Handy–Bessis bounds for the potential 1/r − 3r + r³ (three dimensions, ℓ = 0)

A particle in three dimensions has H = ½p² + V(r), with V = 1/r − 3r + r³ and ħ = m = 1. Its angular momentum is ℓ = 0. Bound the lowest level of this sector, E₀.

Bounds, including derived ones, are rounded outwards (lower ones down, upper ones up). Unless stated otherwise, widths come from the printed numbers.

The reduced radial function u obeys −0.5u″ + Uu = Eu, with U = V, and vanishes at the origin like r. The lowest state has no node, so μₜ = ∫rᵗ Gu dr, with G = r, are the moments of a positive measure. For a test function Gh, (H − E)Gh = GR with
  R = −0.5h″ − r⁻¹h′ + (r³ − 3r + r⁻¹ − E)h.
At E = E₀, ∫GRu dr = 0. Taking h = rᵗ gives
  μₜ₊₃ − 3μₜ₊₁ − Eμₜ + μₜ₋₁ − 0.5t(t + 1)μₜ₋₂ = 0
With μ₀ = 1, in terms of E, μ₁, μ₋₁ and μ₂,
  μ₃ = E + 3μ₁ − μ₋₁
  μ₄ = −1 + Eμ₁ + μ₋₁ + 3μ₂
  μ₅ = 3 + 3E + 8μ₁ − 3μ₋₁ + Eμ₂
  μ₆ = −3 + E² + 6μ₁ + 6Eμ₁ + 3μ₋₁ − Eμ₋₁ + 8μ₂

Their Hankel matrix must be positive, also when weighted by r⁻¹. For instance,
  μ₁μ₃ − μ₂² = Eμ₁ + 3μ₁² − μ₁μ₋₁ − μ₂² ≥ 0
  μ₂μ₄ − μ₃² = −E² − 6Eμ₁ − μ₂ + 2Eμ₋₁ − 9μ₁² + Eμ₁μ₂ + 6μ₁μ₋₁ + 3μ₂² + μ₂μ₋₁ − μ₋₁² ≥ 0
Where that fails, some h has R > 0, which the integral above forbids at E₀. At E = −0.2,
  h = r³ − 4r² + 2r + 5
  h′ = 3r² − 8r + 2
  h″ = 6r − 8
  R = r⁶ − 4r⁵ − r⁴ + 17.2r³ − 5.8r² − 24.6r + 15 + 3r⁻¹
R is positive for r > 0, with minimum 0.31 at r ≈ 1.19. As h > 0 too, the local energy E + R/h exceeds E, and E₀ > −0.2 (Barta).
At E = 0.9,
  h = r⁵ − 6r⁴ + 8r³ + 11r² − 23r + 1
  h′ = 5r⁴ − 24r³ + 24r² + 22r − 23
  h″ = 20r³ − 72r² + 48r + 22
  R = r⁸ − 6r⁷ + 5r⁶ + 28.1r⁵ − 40.6r⁴ − 60.2r³ + 127.1r² − 19.3r − 56.9 + 24r⁻¹
R is positive for r > 0, with minimum 0.060 at r ≈ 1.75. Here h changes sign at r ≈ 0.0445 and 2.27. Kept only where h < 0, so that hR < 0, the test function is a trial state of energy below E, so E₀ < 0.9.
The table has the best bounds found as more moments are used, each with an exactly checked h. Diagonalization guides the search for E. The interval's width is relative to the first excitation energy in this sector, E₁ − E₀ ≈ 3.40.

moments up to | matrix size | E₀ | width | seconds
r⁴ | 3 | ≥ −1.1 | — | 0.03
r⁶ | 4 | ≥ −0.1 | — | 0.03
r⁸ | 5 | [−0.1, 0.77] | 0.26 | 0.05
r¹⁰ | 6 | [0.43, 0.71] | 0.082 | 0.05
r¹² | 7 | [0.460, 0.519] | 0.017 | 0.06
r¹⁴ | 8 | [0.4938, 0.506] | 0.0036 | 0.08
r¹⁶ | 9 | [0.4972, 0.4996] | 7.1×10⁻⁴ | 0.1
r²⁰ | 11 | [0.498371, 0.49849] | 3.5×10⁻⁵ | 0.2
r²⁴ | 13 | [0.4983926, 0.4983974] | 1.4×10⁻⁶ | 0.2
r²⁸ | 15 | [0.49839357, 0.49839372] | 4.4×10⁻⁸ | 0.3

With moments up to r¹⁰: leaving out the matrix weighted by r⁻¹ changes the unrounded width by less than 3%. Any positive factor may multiply both the measure and the test function, which changes the recursion. With moments up to r¹⁰, and factors scaled to the diagonalized state's size:

factor | E₀ | width
exp(−0.5r) | [0.450, 0.67] | 0.065
exp(−1.3r) | [0.37, 0.56] | 0.056
exp(−3r) | [0.465, 0.67] | 0.060
exp(−0.2r²) | [0.472, 0.57] | 0.029
exp(−0.5r²) | [0.471, 0.5028] | 0.0094
exp(−r²) | [0.4943, 0.5019] | 0.0022

With the factor exp(−r²),
  R = −0.5h″ + (2r − r⁻¹)h′ + (r³ − 2r² − 3r + 3 + r⁻¹ − E)h
  μₜ₊₃ − 2μₜ₊₂ − 3μₜ₊₁ + [(2t + 3) − E]μₜ + μₜ₋₁ − 0.5t(t + 1)μₜ₋₂ = 0
At E = 0.4,
  h = r³ + 2r² + 0.5r + 1.7
  h′ = 3r² + 4r + 0.5
  h″ = 6r + 4
  R = r⁶ − 6.5r⁴ + 3.3r³ + 9.3r² − 6.8r − 1.08 + 1.2r⁻¹
R is positive for r > 0, with minimum 0.058 at r ≈ 1.47. Also h > 0, so E₀ > 0.4.
At E = 0.52,
  h = r⁵ − 3.3r⁴ + 1.7r³ − 4r² − 2.3r − 2.27
  h′ = 5r⁴ − 13.2r³ + 5.1r² − 8r − 2.3
  h″ = 20r³ − 39.6r² + 10.2r − 8
  R = r⁸ − 5.3r⁷ + 5.3r⁶ + 14.98r⁵ − 32.984r⁴ + 10.446r³ + 20.22r² − 17.694r + 4.0704 + 0.03r⁻¹
R is positive for r > 0, with minimum 0.037 at r ≈ 1.15. Here h changes sign at r ≈ 3.24, so E₀ < 0.52.

moments up to | E₀ with this factor | width | seconds
r⁴ | ≥ −1.5 | — | 0.03
r⁶ | [0.43, 1.3] | 0.26 | 0.04
r⁸ | [0.43, 0.512] | 0.024 | 0.05
r¹⁰ | [0.4943, 0.5019] | 0.0022 | 0.05
r¹² | [0.49823, 0.4991] | 2.6×10⁻⁴ | 0.07
r¹⁴ | [0.49832, 0.498400] | 2.4×10⁻⁵ | 0.09
r¹⁶ | [0.4983927, 0.498400] | 2.1×10⁻⁶ | 0.1
r²⁰ | [0.49839360, 0.49839365] | 1.5×10⁻⁸ | 0.2

Let E* be the lowest level for ℓ = 1. With test functions r² exp(−r²) h,
  R = −0.5h″ + (2r − 2r⁻¹)h′ + (r³ − 2r² − 3r + 5 + r⁻¹ − E)h
  μₜ₊₃ − 2μₜ₊₂ − 3μₜ₊₁ + [(2t + 5) − E]μₜ + μₜ₋₁ − 0.5t(t + 3)μₜ₋₂ = 0
  μ₃ = −5 + E + 3μ₁ − μ₋₁ + 2μ₂
  μ₄ = −11 + 2E − μ₁ + Eμ₁ + 7μ₂
  μ₅ = −32 + 7E + 6μ₁ + 2Eμ₁ − 3μ₋₁ + 11μ₂ + Eμ₂
At E = 1.3,
  h = r³ + 20r² + 20
  h′ = 3r² + 40r
  h″ = 6r + 40
  R = r⁶ + 18r⁵ − 43r⁴ − 30.3r³ + 115r² − 49r − 26 + 20r⁻¹
R is positive for r > 0, with minimum 0.68 at r ≈ 1.48. Also h > 0, so E* > 1.3.
At E = 1.45,
  h = r⁵ − 2r⁴ − 1.8r³ − 2.5r² − 6.1r − 6.43
  h′ = 5r⁴ − 8r³ − 5.4r² − 5r − 6.1
  h″ = 20r³ − 24r² − 10.8r − 5
  R = r⁸ − 4r⁷ − 0.8r⁶ + 20.65r⁵ − 17.8r⁴ − 25.92r³ + 38.485r² − 0.865r − 16.4265 + 5.77r⁻¹
R is positive for r > 0, with minimum 0.0088 at r ≈ 0.695. Here h changes sign at r ≈ 3.11, so E* < 1.45.
Moments up to r²⁰ put E* in [1.44245667, 1.44245672], and E* − E₀ in [0.94406302, 0.94406312].